Stability against breakup of charges (−3, +6, −1, −2) of masses (10, 1, 1, 1) in a plane

Four point charges move in a continuous plane, with H = Σ pᵢ²/2mᵢ + Σᵢ<ⱼ qᵢqⱼ/rᵢⱼ and ħ = 1. Particles 1 to 4 have charges −3, +6, −1, −2 and masses 10, 1, 1, 1. E is the bottom of the spectrum, at zero total momentum. Labels such as 12 name groups of particles. Is there a bound state, and by how much?

All bounds are rounded outwards (lower ones down, upper ones up). Percentages come from the printed numbers and, except the first trial function's, are rounded down.

By the HVZ theorem the continuum starts at the lowest breakup into two fragments. A trial energy proves binding only against lower bounds on those. A fragment with no attraction counts as 0, and a pair with attraction −g/r and ν = 1/mᵢ + 1/mⱼ has −2g²/ν. Triples are bounded below by a verified local energy (Barta) or by their pairs. Upper bounds come from Gaussians or from their own breakups. Rounded outwards:
12: g = 18, ν = 1.1, energy [−589.10, −589.09]
23: g = 6, ν = 2, energy −36
24: g = 12, ν = 2, energy −144
123: [−607.72, −604.74], at least 2.6% below its pair 12
124: [−653.88, −651.21], at least 10% below its pair 12
234: [−166.74, −166.27], at least 15% below its pair 24

The breakups are:
fragments | their charges | energy
124 + 3 | +1, −1 | [−653.88, −651.21]
123 + 4 | +2, −2 | [−607.72, −604.74]
12 + 34 | +3, −3 | [−589.10, −589.09]
234 + 1 | +3, −3 | [−166.74, −166.27]
13 + 24 | −4, +4 | −144
14 + 23 | −5, +5 | −36
134 + 2 | −6, +6 | 0
The lowest is 124 + 3. If the lowest breakup has oppositely charged fragments, their 1/r tail binds them. Here every breakup is of that type. So the system is bound whatever a trial function gives.

A first trial function is exp(−Σ aᵢⱼrᵢⱼ²), with a₁₂ = 420, a₂₃ = 0.47, a₂₄ = 16 and the rest zero. Its kinetic energy is Σaν ≈ (420 × 1.1 + 0.47 × 2 + 16 × 2) ≈ 495. Each ⟨1/r⟩ is √(2π/Ω), where Ω is the pair's resistance in a network of conductances aᵢⱼ: Ω₁₂ = 0.002381, Ω₁₃ = 2.130, Ω₁₄ = 0.06488, Ω₂₃ = 2.128, Ω₂₄ = 0.06250, Ω₃₄ = 2.190. The potential energy is −18 × 51.37 + 3 × 1.718 + 6 × 9.841 − 6 × 1.718 − 12 × 10.03 + 2 × 1.694 ≈ −988. The total, about −493, is 25% short of −653.88.

Sums of such Gaussians, with every aᵢⱼ locally optimized as a random search adds terms, under a growing cap on their widths, give in ball arithmetic the upper bounds U. Margins are relative, and rounded down.
Gaussians | U | margin below −653.88 | below −651.21 (no proof) | seconds
1 | −510 | −22.1% | −21.7% | 0.02
3 | −628 | −3.96% | −3.57% | 0.08
8 | −648 | −0.900% | −0.493% | 0.3
20 | −652.84 | −0.160% | 0.250% | 0.9
60 | −653.95 | 0.0107% | 0.420% | 2.4
200 | −654.10 | 0.0336% | 0.443% | 9.1

U first passes −653.88 with 60 Gaussians. The system is bound, by at least 0.220. A separate splitting of H into triples gives E ≥ −660.8, so the binding energy is at most 9.59.

In the last trial state (⟨1/r⟩ is rounded so as to raise the energy, and ⟨r⟩ is uncertified):
pairs | qᵢqⱼ | ⟨1/r⟩ | ⟨r⟩ | ⟨r⟩ of the pair alone
12 | −18 | 65.335 | 0.0306 | 0.0306
13 | +3 | 5.3690 | 0.390 | –
14 | +6 | 17.028 | 0.104 | –
23 | −6 | 5.4767 | 0.391 | 0.167
24 | −12 | 18.882 | 0.104 | 0.0833
34 | +2 | 4.5027 | 0.411 | –